Handy–Bessis bounds for the potential x³ − x² − 2x on x > 0

A particle is held in x > 0 by a hard wall, where ψ = 0. It has H = ½p² + V, with V = x³ − x² − 2x and ħ = m = 1. Bound the lowest level, E₀.

Bounds, including derived ones, are rounded outwards (lower ones down, upper ones up). Widths and widening factors come from the printed numbers.

The lowest state has no node, so μₜ = ∫xᵗψ dx are the moments of a positive measure. For a test function h, (H − E)h = R with
  R = −0.5h″ + (x³ − x² − 2x − E)h.
At E = E₀, ∫Rψ dx = −σh(0), where σ = 0.5|ψ′| at x = 0. Taking h = xᵗ gives
  μₜ₊₃ − μₜ₊₂ − 2μₜ₊₁ − Eμₜ − 0.5t(t − 1)μₜ₋₂ + σδₜ₀ = 0
With μ₀ = 1, in terms of E, μ₁, μ₂ and μ₃,
  σ = E + 2μ₁ + μ₂ − μ₃
  μ₄ = Eμ₁ + 2μ₂ + μ₃
  μ₅ = 1 + Eμ₁ + 2μ₂ + Eμ₂ + 3μ₃
  μ₆ = 1 + 3μ₁ + 3Eμ₁ + 6μ₂ + Eμ₂ + 5μ₃ + Eμ₃

Their Hankel matrix must be positive, also when weighted by x. For instance,
  μ₂μ₄ − μ₃² = Eμ₁μ₂ + 2μ₂² + μ₂μ₃ − μ₃² ≥ 0
  μ₃μ₅ − μ₄² = μ₃ − E²μ₁² − 4Eμ₁μ₂ − Eμ₁μ₃ − 4μ₂² − 2μ₂μ₃ + Eμ₂μ₃ + 2μ₃² ≥ 0
Where that fails, some h has R > 0 and is not negative at a wall, which the integral above forbids at E₀. At E = −1.6,
  h = x³ − 6x² + 9x + 0.4
  h″ = 6x − 12
  R = x⁶ − 7x⁵ + 13x⁴ + 5x³ − 28x² + 10.6x + 6.64
R is positive for x > 0, with minimum 0.049 at x ≈ 1.31. As h > 0 too, the local energy E + R/h exceeds E, and E₀ > −1.6 (Barta).
At E = −0.2,
  h = x⁵ − 9x⁴ + 27x³ − 27x² + x + 0.2
  h″ = 20x³ − 108x² + 162x − 54
  R = x⁸ − 10x⁷ + 34x⁶ − 35.8x⁵ − 27.8x⁴ + 48.6x³ + 46.4x² − 81.2x + 27.04
R is positive for x > 0, with minimum 0.14 at x ≈ 0.689. Here h(0) = 0.2, and h changes sign at x ≈ 0.114 and 2.21. Kept only where h < 0, so that hR < 0, the test function is a trial state of energy below E, so E₀ < −0.2.
The table has the best bounds found as more moments are used, each with an exactly checked h. Diagonalization guides the search for E. The interval's width is relative to the first excitation energy, E₁ − E₀ ≈ 2.81.

moments up to | matrix size | E₀ | width | seconds
x⁴ | 3 | ≥ −2.2 | — | 0.04
x⁶ | 4 | ≥ −1.6 | — | 0.06
x⁸ | 5 | [−1.27, −0.37] | 0.32 | 0.06
x¹⁰ | 6 | [−0.97, −0.69] | 0.10 | 0.06
x¹² | 7 | [−0.909, −0.845] | 0.023 | 0.08
x¹⁴ | 8 | [−0.8726, −0.854] | 0.0066 | 0.09
x¹⁶ | 9 | [−0.8717, −0.8672] | 0.0016 | 0.1
x²⁰ | 11 | [−0.86827, −0.868045] | 8.0×10⁻⁵ | 0.1
x²⁴ | 13 | [−0.868098, −0.8680884] | 3.4×10⁻⁶ | 0.2
x²⁸ | 15 | [−0.86809191, −0.86809162] | 1.0×10⁻⁷ | 0.3

With moments up to x¹⁰: leaving out the matrix weighted by x widens the interval to [−0.97, −0.62], by a factor of 1.3. Any positive factor may multiply both the measure and the test function, which changes the recursion. With moments up to x¹⁰, and factors scaled to the diagonalized state's size:

factor | E₀ | width
exp(−0.5x) | [−1.04, −0.77] | 0.096
exp(−x) | [−1.03, −0.80] | 0.082
exp(−3x) | [−1.04, −0.72] | 0.11
exp(−0.2x²) | [−0.97, −0.836] | 0.048
exp(−0.5x²) | [−0.884, −0.834] | 0.018
exp(−x²) | [−0.887, −0.861] | 0.0093

With the factor exp(−x²),
  R = −0.5h″ + 2xh′ + (x³ − 3x² − 2x + 1 − E)h
  μₜ₊₃ − 3μₜ₊₂ − 2μₜ₊₁ + [(2t + 1) − E]μₜ − 0.5t(t − 1)μₜ₋₂ + σδₜ₀ = 0
At E = −0.9,
  h = x⁵ − 0.6x⁴ + 2.7x³ − 0.1x² + 2.01x + 0.01
  h′ = 5x⁴ − 2.4x³ + 8.1x² − 0.2x + 2.01
  h″ = 20x³ − 7.2x² + 16.2x − 0.2
  R = x⁸ − 3.6x⁷ + 2.5x⁶ + 4.9x⁵ − 9.03x⁴ + 5.51x³ − 1.04x² − 0.281x + 0.119
R is positive for x > 0, with minimum 0.0095 at x ≈ 0.579. Also h > 0, so E₀ > −0.9.
At E = −0.86,
  h = x⁷ − 5x⁶ + 7.7x⁵ − 9.5x⁴ − 0.4x³ − 2x² − 4.9x + 0.001
  h′ = 7x⁶ − 30x⁵ + 38.5x⁴ − 38x³ − 1.2x² − 4x − 4.9
  h″ = 42x⁵ − 150x⁴ + 154x³ − 114x² − 2.4x − 4
  R = x¹⁰ − 8x⁹ + 20.7x⁸ − 6.74x⁷ − 56.6x⁶ + 88.522x⁵ − 16.77x⁴ − 61.443x³ + 55.077x² − 17.716x + 2.00186
R is positive for x > 0, with minimum 0.0021 at x ≈ 0.877. Here h(0) = 0.001, and h changes sign at x ≈ 2.04×10⁻⁴ and 3.63, so E₀ < −0.86.

moments up to | E₀ with this factor | width | seconds
x⁴ | ≥ −5.4 | — | 0.04
x⁶ | [−1.6, 0.8] | 0.85 | 0.05
x⁸ | [−0.892, −0.64] | 0.090 | 0.06
x¹⁰ | [−0.887, −0.861] | 0.0093 | 0.06
x¹² | [−0.8699, −0.8673] | 9.3×10⁻⁴ | 0.07
x¹⁴ | [−0.868121, −0.86782] | 1.1×10⁻⁴ | 0.09
x¹⁶ | [−0.868116, −0.8680873] | 1.0×10⁻⁵ | 0.1
x²⁰ | [−0.86809183, −0.86809157] | 9.3×10⁻⁸ | 0.2

Together, these bounds put E₀ in [−0.86809183, −0.86809162]. E₀ is concave in the coefficient of x³ in V, with slope ⟨x³⟩. The same method gives E₀ ≥ −0.9675019 at 0.96 and E₀ ≥ −0.7743643 at 1.04. The chords to E₀ ≤ −0.86809162 at 1 put ⟨x³⟩ in [2.34, 2.49], and diagonalization gives 2.41.

Let E* be the lowest level for V = x³ − 0.5x² − 2x. With test functions exp(−x²) h,
  R = −0.5h″ + 2xh′ + (x³ − 2.5x² − 2x + 1 − E)h
  μₜ₊₃ − 2.5μₜ₊₂ − 2μₜ₊₁ + [(2t + 1) − E]μₜ − 0.5t(t − 1)μₜ₋₂ + σδₜ₀ = 0
  σ = −1 + E + 2μ₁ + 2.5μ₂ − μ₃
  μ₄ = −3μ₁ + Eμ₁ + 2μ₂ + 2.5μ₃
  μ₅ = 1 − 7.5μ₁ + 2.5Eμ₁ + Eμ₂ + 8.25μ₃
At E = −0.3,
  h = x³ − 0.5x² + 0.9x + 0.01
  h′ = 3x² − x + 0.9
  h″ = 6x − 1
  R = x⁶ − 3x⁵ + 0.15x⁴ + 6.06x³ − 4.475x² − 0.05x + 0.513
R is positive for x > 0, with minimum 0.0081 at x ≈ 0.651. Also h > 0, so E* > −0.3.
At E = 0,
  h = x⁵ − 4x⁴ + 3x³ − 3x² − 1.4x + 0.02
  h′ = 5x⁴ − 16x³ + 9x² − 6x − 1.4
  h″ = 20x³ − 48x² + 18x − 6
  R = x⁸ − 6.5x⁷ + 11x⁶ + 8.5x⁵ − 35.9x⁴ + 20.52x³ + 11.75x² − 13.24x + 3.02
R is positive for x > 0, with minimum 0.049 at x ≈ 0.498. Here h(0) = 0.02, and h changes sign at x ≈ 0.0139 and 3.41, so E* < 0.
Moments up to x²⁰ put E* in [−0.13657339, −0.13657329], and E* − E₀ in [0.73151823, 0.73151854].